Boundary terms in a cluster bound for the extended Hubbard model on the three-leg ladder at n = 5/6

Spin-½ electrons move on an infinite one-dimensional lattice with sites A, B and C in each cell. Each cell's bonds, with the far end's cell offset in brackets, are of three types:
  α (legs): A–A(1), C–C(1)
  β (legs): B–B(1)
  γ (rungs): A–B, B–C
Coordination numbers are 3 for A and C, and 4 for B.

  H = Σ_bonds [−t T_ij + V n_i n_j] + Σ_sites U d_i,

with T_ij = Σ_σ (c†_iσ c_jσ + h.c.), n_i = n_i↑ + n_i↓ and d_i = n_i↑ n_i↓. Here t = 1, V = 1.5 and U = 8. There are n = 5/6 electrons per site, or 5/2 per cell, and e is the ground-state energy per site.

Take the cluster A0 B0 C0 A1 B1, with sites numbered 1 to 5 in that order. Sites are named by position, so B1 is site B of cell 1. Which equalities between the means of equivalent operators raise its lower bound on e most, starting from equal weights?

Bounds are rounded outwards (lower ones down, upper ones up). Gaps and percentages come from the printed numbers.

Averaging a ground state over the lattice's symmetries keeps its energy and gives equivalent terms equal means. The equivalent sites are A ~ C. So if a cluster operator h has the same total coefficient, for each type of term, as one cell of H − μ Σ n_i, then 3e − 2.5μ = ⟨h⟩, which is at least the lowest level λ of h over all sectors of particle number and Sᶻ. Each bound has its own best μ, and a cluster's means refer to a mixture of the lowest states of h with the right density. The cluster has the bonds α 14, β 25, γ 12 23 45. Equal weights give
  h = −2 T_14 − T_25 − (2/3)(T_12 + T_23 + T_45) + (16/3)(d_1 + d_3 + d_4) + 4(d_2 + d_5) + 3 n_1 n_4 + 1.5 n_2 n_5 + (n_1 n_2 + n_2 n_3 + n_4 n_5) − μ[(2/3)(n_1 + n_3 + n_4) + 0.5(n_2 + n_5)],
and e ≥ −0.0624 at μ ≈ 6.42. The largest sector has 100 states. Some of the means that should agree are (uncertified)
  d_1 0.175, d_3 0.027, d_4 0.138;
  d_2 0.025, d_5 0.048;
  T_12 0.351, T_23 0.576, T_45 0.375;
  n_1 n_2 0.357, n_2 n_3 0.413, n_4 n_5 0.599;
  n_1 0.963, n_3 0.998, n_4 0.874;
  n_2 0.448, n_5 0.770.

Upper bounds come from trial states. Uncorrelated sites, filled at random so as to minimize just the on-site terms, have energy 125/72. A Hartree–Fock state in a doubled cell (local spins up to 0.42, a net spin of 0.08 per site, densities that differ by up to 0.58 on equivalent sites) gives e ≤ 0.9681. Matrix-product states of bond dimension 16, 40 and 100 give e ≤ 0.9491, 0.8975 and 0.8714. A gap is the distance from a lower bound to 0.8714, relative to the energy 125/72 − 0.8714 ≈ 0.8647 gained over the uncorrelated sites.

If operators F and G are equivalent in the lattice, a multiple of F − G may be added to h, and the best one forces ⟨F⟩ = ⟨G⟩. We write S_i for the spin at i, X_ij = Σ_σ (c†_iσ c_jσ + h.c.) n_i,−σ and S_ij = ½ c†_i σ c_j + h.c. (σ being the Pauli matrices). For the five types of operator whose means disagree most, among simple ones on up to three orbitals, imposing just the most violated relation gives
  n_5 T_14 − n_2 T_14, with mean 0.561: e ≥ −0.0462;
  S_1·S_25 − S_3·S_25, with mean 0.520: e ≥ −0.0388;
  n_3 S_1·S_5 − n_1 S_3·S_5, with mean 0.422: e ≥ −0.0411;
  S_1·S_5 − S_3·S_5, with mean 0.387: e ≥ −0.0413;
  n_3 n_5 − n_2 n_4, with mean 0.354: e ≥ −0.0449.
Each step below makes such trials and keeps the best, reoptimizing all coefficients. An arrow is a translation, and ~ another symmetry.
step | F | G | their sites | ⟨F⟩, ⟨G⟩ before | both after | lower bound | its rise as a share of the starting gap
1 | S_1·S_25 | S_3·S_25 | A0 B0 B1 ~ C0 B0 B1 | 0.008, −0.512 | 0.003 | −0.0388 | 2.5%
2 | n_3 n_5 | n_2 n_4 | C0 B1 ~ B0 A1 | 0.841, 0.342 | 0.608 | −0.0011 | 4.0%
3 | n_2 T_15 | n_2 T_35 | B0 A0 B1 ~ B0 C0 B1 | 0.205, −0.057 | 0.063 | 0.0168 | 1.9%
4 | n_5 T_12 | n_2 T_45 | B1 A0 B0 ~ B0 A1 B1 | 0.315, 0.085 | 0.197 | 0.0280 | 1.2%
5 | n_3 d_4 | n_4 d_3 | C0 A1 ~ A1 C0 | 0.175, 0.016 | 0.105 | 0.0994 | 7.6%
6 | n_3 | n_4 | C0 ~ A1 | 1.078, 0.864 | 0.961 | 0.1477 | 5.2%
7 | T_23 | T_45 | B0 C0 ~ A1 B1 | 0.798, 0.316 | 0.409 | 0.1909 | 4.6%
8 | n_4 n_5 | n_1 n_2 | A1 B1 → A0 B0 | 0.604, 0.424 | 0.541 | 0.2178 | 2.9%
9 | T_45 | T_12 | A1 B1 → A0 B0 | 0.409, 0.263 | 0.344 | 0.2259 | 0.9%
10 | n_3 n_4 n_5 | n_2 n_3 n_4 | C0 A1 B1 ~ B0 C0 A1 | 0.518, 0.458 | 0.501 | 0.2314 | 0.6%
11 | X_51 | X_53 | B1 A0 ~ B1 C0 | 0.153, 0.083 | 0.123 | 0.2346 | 0.3%
12 | d_4 | d_3 | A1 ~ C0 | 0.121, 0.083 | 0.107 | 0.2627 | 3.0%

At step 6 the largest mismatch, 0.301 between Y_23 and Y_45 (with Y_ij = Σ_σ (c†_iσ c_jσ + h.c.)(n_i,−σ − n_j,−σ)²), would have gained 0.0182, against 0.0483 for the one kept. Steps 1, 2, 3, 4, 5, 10 and 11 bring in operators that h did not contain. Rounded to three decimals, the final certificate, at μ = 6.11, adds to h
  0.109(S_1·S_25 − S_3·S_25) − 0.953(n_3 n_5 − n_2 n_4) + 0.026(n_2 T_15 − n_2 T_35) + 0.014(n_5 T_12 − n_2 T_45) + 0.718(n_3 d_4 − n_4 d_3) + 3.914(n_3 − n_4) + 0.605(T_23 − T_45) + 0.85(n_4 n_5 − n_1 n_2) + 0.292(T_45 − T_12) + 0.63(n_3 n_4 n_5 − n_2 n_3 n_4) + 0.231(X_51 − X_53) + 4.418(d_4 − d_3).
With 0, 1, 2, … electrons the lowest levels are about 0.00, −9.01, −13.10, −14.487, −14.487, −14.487, −14.24, −10.92, −5.56, 2.50, 17.34. The proved minimum gives e ≥ [−14.4874 + 6.11 × 2.5]/3 ≥ 0.2625. A separate certificate, not shown, has less rounded coefficients, and its own minimum over all particle numbers gives 0.2627.

Optimizing the weights of H's terms imposes 10 relations and gives 0.2663. Whole families, with P_ij = c†_i↑ c†_i↓ c_j↓ c_j↑ + h.c. and R_kij = c†_k↑ c†_k↓ (c_i↓ c_j↑ + c_j↓ c_i↑) + h.c., add to that:
family | more relations | lower bound | share of that gap closed
+ n_k S_i·S_j | 14 | 0.2709 | 0.8%
+ n_k n_i n_j | 4 | 0.2698 | 0.6%
+ n_i d_j | 12 | 0.2693 | 0.5%
+ n_i n_j | 2 | 0.2692 | 0.5%
+ X_ij | 12 | 0.2691 | 0.5%
+ S_k·S_ij | 14 | 0.2689 | 0.4%
+ n_k T_ij | 14 | 0.2686 | 0.4%
+ d_k T_ij | 14 | 0.2683 | 0.3%
+ d_k S_i·S_j | 14 | 0.2673 | 0.2%
+ R_kij | 14 | 0.2673 | 0.2%
+ Y_ij | 4 | 0.2672 | 0.1%
+ d_i d_j | 4 | 0.2667 | 0.1%
+ S_i·S_j | 4 | 0.2666 | 0.05%
+ the families on up to two orbitals together | 44 | 0.2728 | 1.1%
+ the families on up to three orbitals together | 132 | 0.2739 | 1.3%
The first eight families' largest mismatches at the optimized weights are n_3 S_4·S_5 0.003 against n_4 S_2·S_3 −0.044; n_2 n_3 n_4 0.494 against n_3 n_4 n_5 0.434; n_2 d_3 0.054 against n_2 d_1 0.046; n_2 n_4 0.608 against n_3 n_5 0.549; X_15 0.141 against X_35 0.000; S_1·S_25 0.002 against S_3·S_25 −0.082; n_2 T_35 0.221 against n_2 T_15 0.144; d_1 T_35 0.039 against d_3 T_15 0.029.
The families T_ij and P_ij, with six relations in all, gain next to nothing alone and have no row. The last row took 6 s from a warm start, and the twelve chosen relations reach 97% of its gain over their starting point.

The gap 0.5975 of the best bound splits among the terms of H by the difference of their uncertified means:
term | coefficient per site | mean in the bound | in the best trial state | part of the gap
d_i on A and C | 16/3 | 0.1077 | 0.0465 | −0.326
d_i on B | 8/3 | 0.0377 | 0.0315 | −0.017
T_ij on α bonds | −2/3 | 1.6127 | 0.6512 | 0.641
n_i n_j on α bonds | 1 | 0.6560 | 0.7934 | 0.137
T_ij on β bonds | −1/3 | 1.1839 | 0.6298 | 0.185
n_i n_j on β bonds | 0.5 | 0.1831 | 0.3606 | 0.089
T_ij on γ bonds | −2/3 | 0.3120 | 0.5341 | −0.148
n_i n_j on γ bonds | 1 | 0.5289 | 0.5655 | 0.037

Result: 0.2739 ≤ e ≤ 0.8714, a gap of 69%. The lower bound comes from adding the families on up to three orbitals together, by a separate certificate that is not shown. The best mean-field energy found, 0.9681, is too high by 0.0967 to 0.6942.